The best shape of cluster for the infinite-U Hubbard model on the honeycomb lattice at n = 5/8

Spin-½ electrons move on an infinite two-dimensional lattice with sites A and B in each cell, and the operators c are projected so that no site is doubly occupied. Each cell's bonds, with the far end's cell offset in brackets, are A–B, B–A(1,0), B–A(0,1). Each site has three bonds.

  H = −Σ_bonds t T_ij,

with T_ij = Σ_σ (c†_iσ c_jσ + h.c.) and n_i = n_i↑ + n_i↓. Here t = 1. There are n = 5/8 electrons per site, or 5/4 per cell, and e is the ground-state energy per site.

Which of these clusters of eight sites gives the highest lower bound on e? Sites are named by position, so B10 is site B of cell (1,0).
  (a) A02 B02 A03 B11 A12 B20 A21 B21
  (b) A01 B01 A02 B10 A11 A20 B20 A21
  (c) A02 B02 B10 A11 B11 A12 A20 B20
  (d) A01 B01 B02 A10 B10 A11 B11 A12
  (e) A01 B01 A02 A10 B10 A11 B11 A12
  (f) A01 B01 A02 A10 B10 A11 B11 A20
  (g) A00 B00 A01 B01 A02 A10 B10 A11
  (h) A00 B00 A01 B01 A10 B10 A11 B11
  (i) A01 B01 A02 B02 B10 A11 B11 A12

Bounds are rounded outwards (lower ones down, upper ones up). Gaps come from the printed numbers.

Averaging a ground state over the lattice's symmetries keeps its energy and gives equivalent terms equal means. All sites are equivalent. So if a cluster operator h has the same total coefficient, for each type of term, as one cell of H − μ Σ n_i, then 2e − 1.25μ = ⟨h⟩, which is at least the lowest level λ of h over all sectors of particle number and Sᶻ. Each bound has its own best μ, and a cluster's means refer to a mixture of the lowest states of h with the right density. A cell has three bonds, so with the sites numbered as listed, equal weights are:
cluster | bonds | shape | weight of a bond | of a site
(a) | 12 23 25 45 47 67 78 | tree | 3/7 | 1/4
(b) | 12 23 25 45 46 67 78 | tree | 3/7 | 1/4
(c) | 12 26 34 37 45 56 78 | path | 3/7 | 1/4
(d) | 12 26 38 45 56 67 78 | tree | 3/7 | 1/4
(e) | 12 23 26 45 56 67 78 | tree | 3/7 | 1/4
(f) | 12 23 26 45 56 58 67 | tree | 3/7 | 1/4
(g) | 12 23 26 34 45 48 67 78 | 6-ring, two dangling sites | 3/8 | 1/4
(h) | 12 23 25 34 47 56 67 78 | 6-ring, two dangling sites | 3/8 | 1/4
(i) | 12 23 26 34 48 56 67 78 | 6-ring, two dangling sites | 3/8 | 1/4

Upper bounds come from trial states. Uncorrelated sites, filled at random, have energy 0. A Fermi sea with one fixed spin direction on each site (a net spin of 0.31 per site) gives e ≤ −0.6975. Separate strips holding 11/12 of the bonds, in matrix-product states of bond dimension 120, give e ≤ −0.6884. A gap is the distance from a lower bound to −0.6975, relative to the energy 0.6975 gained over the uncorrelated sites.

Each bound is at its best μ. N lists the particle numbers in one optimal mixture, with uncertified probabilities.
cluster | equal weights | optimized weights | gap | N | seconds
(a) | −0.9270 | −0.8775 | 26% | 5 | 0.7
(b) | −0.9430 | −0.8833 | 27% | 5 (0.999), others (0.001) | 1
(c) | −0.9454 | −0.9054 | 30% | 5 | 0.5
(d) | −0.9374 | −0.8638 | 24% | 5 | 0.9
(e) | −0.9378 | −0.8466 | 21% | 5 | 0.8
(f) | −0.9192 | −0.8389 | 20% | 5 | 0.6
(g) | −0.8968 | −0.8587 | 23% | 5 | 0.7
(h) | −0.8903 | −0.8602 | 23% | 5 | 0.6
(i) | −0.8919 | −0.8463 | 21% | 5 | 0.8

Cluster (f) is best after optimization, while with equal weights (h) is best. More bonds do not settle it: (g) has 8, against 7 in (f). Reweighting helps (e) most, by 0.0912.

The weights of (c), at μ = 1.15, round to
  h = −0.22(T_12 + T_78)/2 − 0.75(T_26 + T_37)/2 − 1.28(T_34 + T_56)/2 − 0.75 T_45 − 0.04(n_1 + n_8)/2 − 0.36(n_2 + n_7)/2 − 0.79(n_3 + n_6)/2 − 1.11(n_4 + n_5)/2.
With 0, 1, 2, … electrons the lowest levels are about 0.00, −1.66, −2.60, −3.06, −3.224, −3.248, −3.202, −2.96, −2.30. The proved minimum gives e ≥ [−3.2482 + 1.15 × 1.25]/2 ≥ −0.9054.

The weights of (i), at μ = 0.93, round to
  h = −0.78(T_12 + T_56)/2 − 1.05(T_23 + T_67)/2 − 0.86 T_26 − 0.29(T_34 + T_78)/2 − 0.02 T_48 − 0.12(n_1 + n_5)/2 − 1.25(n_2 + n_6)/2 − 0.39(n_3 + n_7)/2 − 0.1(n_4 + n_8)/2.
The levels are about 0.00, −1.75, −2.44, −2.68, −2.816, −2.855, −2.819, −2.59, −1.86. The proved minimum gives e ≥ [−2.8551 + 0.93 × 1.25]/2 = −0.8463.

For (f), at μ = 0.78, h is the sum over rows of the coefficient times the average of the operators.
operators | equal share | mean at equal shares (uncertified) | optimized coefficient, rounded
T_ij, total −3:
  T_12, T_23, T_45, T_58 | 4/7 | 0.67 | −0.91
  T_26, T_56 | 2/7 | 0.41 | −1.59
  T_67 | 1/7 | 0.77 | −0.5
n_i, total −1.56:
  n_1, n_3, n_4, n_8 | 1/2 | 0.72 | −0.06
  n_2, n_5 | 1/4 | 0.50 | −0.72
  n_6 | 1/8 | 0.52 | −0.73
  n_7 | 1/8 | 0.60 | −0.05
The levels are about 0.00, −1.79, −2.39, −2.60, −2.646, −2.653, −2.59, −2.36, −1.56. The proved minimum gives e ≥ [−2.6528 + 0.78 × 1.25]/2 = −0.8389. Equal weights let ⟨T_67⟩ exceed ⟨T_26⟩ by 0.36, and the optimum brings both to about 0.56.

Two shapes can share H, each adding its own λ. Pairing (f) with (a), (b), (c), (d), (e), (g), (h) or (i) gains nothing at this precision.

Result: −0.8389 ≤ e ≤ −0.6975, a gap of 20%. The lower bound comes from cluster (f), as worked above.